Grand potential of free fermions on a two-dimensional net with coordination 2, 3, 4 and 5 at T = 1/2

The infinite net has sites A, B, C and D in each cell (r₁,r₂). The bonds are A–B, A–C, A–D(−1,0), B–B(0,1), B–D, C–D, D–D(0,1) and their translates, where a bare letter means cell 0. Spinless fermions hop with the one-particle matrix h, whose elements are −1 on every bond, with site energies 0 on A, C, D and 2 on B measured from the chemical potential. With Boltzmann's constant 1, bound W = 1/4 − T ln 2 − Ω, where Ω is the grand potential per site.

Bounds are rounded outwards (lower ones down, upper ones up), and the gaps between them come from the printed numbers.

Over h's eigenvalues ε, Ω = ⟨ε⟩/2 − T⟨ln 2cosh(ε/2T)⟩. So W is the mean of g(x) = (1/2) ln cosh(√x) over the spectrum of x = h². As a sum of T ln(1 + x/ν²) over Matsubara frequencies ν, g has derivatives of alternating sign. The absolute entries of h map the site weights (2, 5, 1, 3) to (9, 25, 5, 14), at most 5 times as much, so x ≤ 25.

Summing the squares in a row of hᵏ gives the diagonal of h²ᵏ.
At A, h²: 3×1² = 3; h⁴: 3² + 2×2² + 6×1² = 23; h⁶: 11² + 7² + 5² + 2×4² + 2×3² + 9×2² + 6×1² = 287; h⁸: 34² + 2×25² + 24² + 23² + 17² + 2×13² + 9² + 6×6² + 2×5² + 6×4² + 6×3² + 7×2² + 6×1² = 4669.
At B, h²: 2² + 4×1² = 8; h⁴: 8² + 2×4² + 5×2² + 6×1² = 122; h⁶: 28² + 2×20² + 15² + 11² + 4×6² + 3×4² + 4×3² + 6×2² + 8×1² = 2190; h⁸: 122² + 2×84² + 46² + 2×43² + 2×37² + 34² + 26² + 2×25² + 2×17² + 2×12² + 2×10² + 2×8² + 6×6² + 6×4² + 8×3² + 8×2² + 4×1² = 42244.
At C, h²: 2×1² = 2; h⁴: 2×2² + 4×1² = 12; h⁶: 7² + 5² + 4² + 2×3² + 12×1² = 120; h⁸: 26² + 2×13² + 12² + 2×10² + 2×9² + 2×5² + 4×4² + 8×2² + 12×1² = 1678.
At D, h²: 5×1² = 5; h⁴: 5² + 4×2² + 8×1² = 49; h⁶: 15² + 2×10² + 2×7² + 2×6² + 4×3² + 7×2² + 8×1² = 667; h⁸: 49² + 46² + 2×43² + 24² + 17² + 2×16² + 4×13² + 2×12² + 9² + 2×8² + 4×6² + 4×5² + 6×4² + 2×3² + 5×2² + 8×1² = 11151.

For k = 0, 1, …, the moments mₖ = ⟨xᵏ⟩ begin 1, 9/2, 103/2, 816, 29871/2, 292887, 5961911, 124168136. The means of (25 − x)xᵏ begin 41/2, 61, 943/2, 10929/2, 161001/2, 1360264.

A Gauss, Radau or Lobatto rule replaces the spectrum by a few weighted nodes with the same moments up to order K, fixing none, one or both ends of x's range as nodes. The others are the roots of a polynomial that is orthogonal under the weight which vanishes at those ends. The rule integrates a Hermite interpolant of g, whose remainder has one sign, so rules with a node at 0 give lower bounds and the others upper bounds.
K = 1: Lobatto gives (41/50) g(0) + (9/50) g(25), so W ≥ 0.387.
   Gauss gives g(9/2), so W ≤ 0.722.
K = 2: Radau gives (125/206) g(0) + (81/206) g(103/9), so W ≥ 0.529.
   Radau gives 0.9308 g(122/41) + (125/1806) g(25) ≈ 0.495 + 0.149, so W ≤ 0.644.
K = 3: Lobatto gives 0.5043 g(0) + 0.4570 g(943/122) + 0.03872 g(25) ≈ 0 + 0.478 + 0.083, so W ≥ 0.561.
   Gauss, from the roots of 125x² − 2337x + 4079, gives 0.8276 g(1.948) + 0.1724 g(16.75) ≈ 0.3154 + 0.2931, so W ≤ 0.609.
K = 4: Radau, from the roots of 4079x² − 100743x + 413289, gives 0.41137 g(0) + 0.48785 g(5.195) + 0.10078 g(19.50) ≈ 0 + 0.389 + 0.188, so W ≥ 0.577.
   Radau, from the roots of 23779x² − 333043x + 444089, gives 0.75470 g(1.4925) + 0.22094 g(12.513) + 0.02436 g(25) ≈ 0.2309 + 0.3143 + 0.0525, so W ≤ 0.598.
K = 5: Lobatto, from the roots of 444089x² − 9336075x + 32380902, gives 0.3752 g(0) + 0.4908 g(4.382) + 0.11976 g(16.641) + 0.01426 g(25) ≈ 0 + 0.34730 + 0.20278 + 0.03071, so W ≥ 0.5807.
   Gauss, from the roots of 26156x³ − 774627x² + 5054967x − 4197357, gives 0.6353 g(0.9697) + 0.28876 g(8.0250) + 0.07598 g(20.62) ≈ 0.13411 + 0.30943 + 0.14618, so W ≤ 0.5898.

Gaps are relative to the last row's midpoint, W ≈ 0.585, and some odd K are skipped.
K | W ≥ | W ≤ | gap/W
6 | 0.5834 | 0.5877 | 0.74%
7 | 0.5842 | 0.5862 | 0.34%
8 | 0.58478 | 0.58572 | 0.16%
10 | 0.58510 | 0.58533 | 0.039%
12 | 0.585183 | 0.585236 | 0.0091%
14 | 0.585200 | 0.585214 | 0.0024%
16 | 0.5852052 | 0.5852085 | 0.00056%
18 | 0.58520629 | 0.58520712 | 0.00014%
19 | 0.58520644 | 0.58520686 | 7.2×10⁻⁵%
These rules and 20 exact moments took 0.2 s. The high-temperature series begins 9/8 − 103/48 + 136/15 − 56423/1120 ≈ −42.33, with growing terms. Over a range of T, K = 8 gives:
T | W ≥ | W ≤
2 | 0.254359 | 0.254360
1 | 0.419897 | 0.419905
1/2 | 0.58478 | 0.58572
1/4 | 0.699 | 0.710
1/8 | 0.761 | 0.789

The derivatives of ½√x tanh(√x/2T) and of √x alternate too. At K = 19, the first gives the energy −0.5458569 ≤ ⟨H − μN⟩ ≤ −0.5458516 per site, hence for the entropy s = (⟨H − μN⟩ − Ω)/T, 0.271846 ≤ s ≤ 0.271858. The second gives −0.610 ≤ Ω ≤ −0.595 at T = 0.